Quantum Max Cut on a graph with 6 vertices and 9 edges

On 6 qubits, hᵢⱼ = (1 − SWAPᵢⱼ)/2 projects on a singlet. Bound the top eigenvalue λ of Σ hᵢⱼ over the 9 edges 1–2, 1–4, 2–3, 2–4, 2–5, 3–4, 4–5, 4–6, 5–6.

Bounds are rounded outwards (lower ones down, upper ones up). Percentages come from the printed bounds, and the share of λ that the matching achieves is rounded down.

Any state's score bounds λ from below. A maximum cut, {1,3,5,6} | {2,4}, misses 2–4, 5–6, and scores 7/2 as a product state. Singlets on the matching 1–4, 2–3, 5–6 leave 1/4 on the other edges, and score 3 + 6/4 = 4.5.

From above, a star of d edges has Σh ≤ (d+1)/2, so the positive parts of 2⟨h⟩ − 1 form a fractional matching. Its dual, yᵢ + yⱼ ≥ 1 with y = 1 on {2,4,5} (0 elsewhere), gives λ ≤ (9 + 3)/2 = 6.

Squares of Hermitian operators are nonnegative, and expand by h² = h and {hᵢⱼ, hᵢₖ} = (hᵢⱼ + hᵢₖ − hⱼₖ)/2.
  (8 − 4(h₁₂ + h₂₃ + h₂₄) − 3h₂₅)² = 64 − 26(h₁₂ + h₂₃ + h₂₄) − 21h₂₅ − 8(h₁₃ + h₁₄ + h₃₄) − 6(h₁₅ + h₃₅ + h₄₅), weight 11
  (6 − 4(h₁₄ + h₃₄) − h₄₆)² = 36 − 22(h₁₄ + h₃₄) − 7h₄₆ − 8h₁₃ − 2(h₁₆ + h₃₆), weight 9
  (3 − 2(h₂₅ + h₅₆))² = 9 − 6(h₂₅ + h₅₆) − 2h₂₆, weight 9
  (3 − 2(h₄₅ + h₄₆ + h₅₆))² = 9 − 6(h₄₅ + h₄₆ + h₅₆), weight 37
The weighted sum is ≥ 0, with constant 11×64 + 9×36 + 9×9 + 37×9 = 1442. Dropping non-edges, each coefficient of −h should reach 286:
  1–2, 2–3: 11×26 = 286
  1–4, 3–4: 11×8 + 9×22 = 286
  2–4: 11×26 = 286
  2–5: 11×21 + 9×6 = 285, short by 1
  4–5: 11×6 + 37×6 = 288
  4–6: 9×7 + 37×6 = 285, short by 1
  5–6: 9×6 + 37×6 = 276, short by 10
Since h ≤ 1, λ ≤ (1442 + 12)/286 < 5.0840.

Diagonalization certifies 4.85463 ≤ λ ≤ 4.85464. Measured from the lower end, the stars are 24% off and these squares 4.7%. At level k of a hierarchy, a semidefinite program finds the best sum of squares of degree-k polynomials in Paulis or swaps:
  Pauli level 1 (11 moments): λ ≤ 6.3569, 31% off
  swap level 1 (38 moments): λ ≤ 4.8578, 0.065% off
  Pauli level 2 (38 moments): λ ≤ 4.85464, <0.001% off
  swap level 2 (47 moments, 0.1 s): λ ≤ 4.85464, <0.001% off

Uncertified ⟨h⟩ at swap level 1 (in brackets, the top eigenstate), for one edge of each symmetry class: 0.71 (0.72) on 1–2, 0.73 (0.75) on 1–4, 0.03 (0.01) on 2–4, 0.50 (0.47) on 2–5, 0.35 (0.37) on 4–5, 0.20 (0.13) on 4–6, 0.90 (0.94) on 5–6. The relaxation puts 4.003 on the 10 pairs within {1,2,4,5,6}, where a total spin ≥ 1/2 allows (5 − 1)(5 + 3)/8 = 4. That constraint with its symmetry images gives 4.8576, closing 6% of the gap.

Total spin 3 scores 0. For each lower total spin S, the top eigenvalue, and its bound from swap level 1 with ⟨hS²⟩ = S(S+1)⟨h⟩ imposed:
  S = 2, irrep [5,1], dimension 6 − 1 = 5: 3; bound 3.001
  S = 1, irrep [4,2], dimension 15 − 6 = 9: x/2 ≈ 4.585, where x³ − 22x² + 158x − 370 = 0; bound 4.586
  S = 0, irrep [3,3], dimension 20 − 15 = 5: x/2 ≈ 4.855, where x³ − 22x² + 156x − 356 = 0; bound 4.855
Only S = 0 has a bound reaching λ.

By the printed squares alone, the matching achieves 4.5/5.0840 ≥ 88.5% of λ.